Ising network of seven spins with a mode that stretches one bond and shortens another

With Pauli matrices X, Y, Z, and no cut-off on the quanta, whose energy is the unit,
H = h + a†a + gV(a + a†), g = 0.6,
h = 0.25(X₁ + X₂ + X₃ + X₄ + X₅ + X₆ + X₇) + 0.5(Z₁Z₂ + Z₁Z₃ + Z₂Z₃ + Z₃Z₄ + Z₃Z₇ + Z₄Z₅ + Z₅Z₆ + Z₆Z₇),
V = Z₁Z₂ − Z₆Z₇.
Enclose the lowest energy E.

Bounds are rounded outwards (lower ones down, upper ones up). Gaps come from the printed numbers.

h has the lowest level −3.002. With |A|² = A†A, dropping |a + gV|² leaves h − 0.36V² ≥ −4.014, where
V² = 2 − 2Z₁Z₂Z₆Z₇.
The bound ignores the commutators
C = [h, V] = −0.5i(Y₁Z₂ + Z₁Y₂ − Y₆Z₇ − Z₆Y₇),
D = [V, C] = −X₁ − X₂ − X₆ − X₇,
C†C = 1 + 0.5(X₁X₂ + X₆X₇) − 0.5(Y₁Z₂Y₆Z₇ + Y₁Z₂Z₆Y₇ + Z₁Y₂Y₆Z₇ + Z₁Y₂Z₆Y₇).

Eigenstates have ⟨[H, Va]⟩ = ⟨(C − V)a − gV²⟩ = 0. Adding cg times this and its adjoint turns the square into |a + g(1 − c)V − gcC|², and leaves h − g²[(1 + c²)V² − c(1 − c)D + c²C†C]. Its lowest level, a lower bound on E for any c, is at least −3.998 at c = 0.03, −3.991 at 0.05, −3.981 at 0.1, −3.985 at 0.15 and −4.001 at 0.2 (near the best of eleven values tried, 50 ms in all). For c = 0.1 the operator is
h − 0.3636V² + 0.0324D − 0.0036C†C = −0.7308 + 0.2176(X₁ + X₂ + X₆ + X₇) + 0.25(X₃ + X₄ + X₅) − 0.0018(X₁X₂ + X₆X₇) + 0.5(Z₁Z₂ + Z₁Z₃ + Z₂Z₃ + Z₃Z₄ + Z₃Z₇ + Z₄Z₅ + Z₅Z₆ + Z₆Z₇) + 0.0018(Y₁Z₂Y₆Z₇ + Y₁Z₂Z₆Y₇ + Z₁Y₂Y₆Z₇ + Z₁Y₂Z₆Y₇) + 0.7272Z₁Z₂Z₆Z₇.

The adiabatic bound works with the coordinate q = (a + a†)/2 instead. The zero-point energy of an oscillator of frequency κ gives a†a ≥ (1 − κ²)q² − (1 − κ)/2, and what is left can be minimized at each q. The lowest level of h + 1.2qV is concave in q, so it lies above its chords, and its slope is at most 2.4 in size. At q = −1.4, −1.2, …, 1.4 it is at least −5.826, −5.356, −4.889, −4.428, −3.979, −3.556, −3.199, −3.002, −3.061, −3.352, −3.746, −4.179, −4.63, −5.089, −5.554. With κ = 0.15 the worst piece is −2.554 + 2.335q + 0.9775q² − 0.425, at q ≈ −1.194, so E ≥ −4.374. A finer and wider grid gives −4.373 at κ = 0.15, and a coherent state at q = −1.15 gives E ≤ −3.915.

Ritz gives −3.417 with 1 quantum, −3.689 with 2, −3.894 with 4 and −3.928967 with 8. From below, E ≥ x if every 128×128 pivot Fₙ = h + n − x − (n + 1)g²VFₙ₊₁⁻¹V is positive, where a completed square shows Fₙ ≥ n/2 for large n. With that and Ritz at 20 quanta, E is in [−3.9290653, −3.9290652] (0.3 s). Relative to the shift from h's level (≈ 0.927) the gaps are 9.2% (square), 5.6% (commutator) and 48% (adiabatic).

uncertified means | h | V² | D | C†C
lowest level at c = 0 | −2.74 | 3.53 | 1.71 | 0.95
at c = 0.1 | −2.69 | 3.67 | 1.36 | 0.95
Ritz state, with ⟨a†a⟩ ≈ 1.3 | −2.57 | 3.84 | 0.76 | 1.14

As g varies, with the lower bounds on the left:
g | square | commutator (c) | adiabatic (κ) | E | coherent state
0.15 | −3.044 | −3.036 (0.25) | −3.105 (0.85) | [−3.027, −3.026] | −3.004
0.3 | −3.189 | −3.162 (0.2) | −3.341 (0.55) | [−3.122, −3.121] | −3.039
0.45 | −3.494 | −3.453 (0.15) | −3.759 (0.3) | [−3.385, −3.384] | −3.339
0.6 | −4.014 | −3.981 (0.1) | −4.373 (0.15) | [−3.930, −3.929] | −3.915
0.9 | −5.716 | −5.702 (0.05) | −6.159 (0.1) | [−5.679, −5.678] | −5.675
1.2 | −8.203 | −8.196 (0.03) | −8.671 (0.05) | [−8.182, −8.181] | −8.180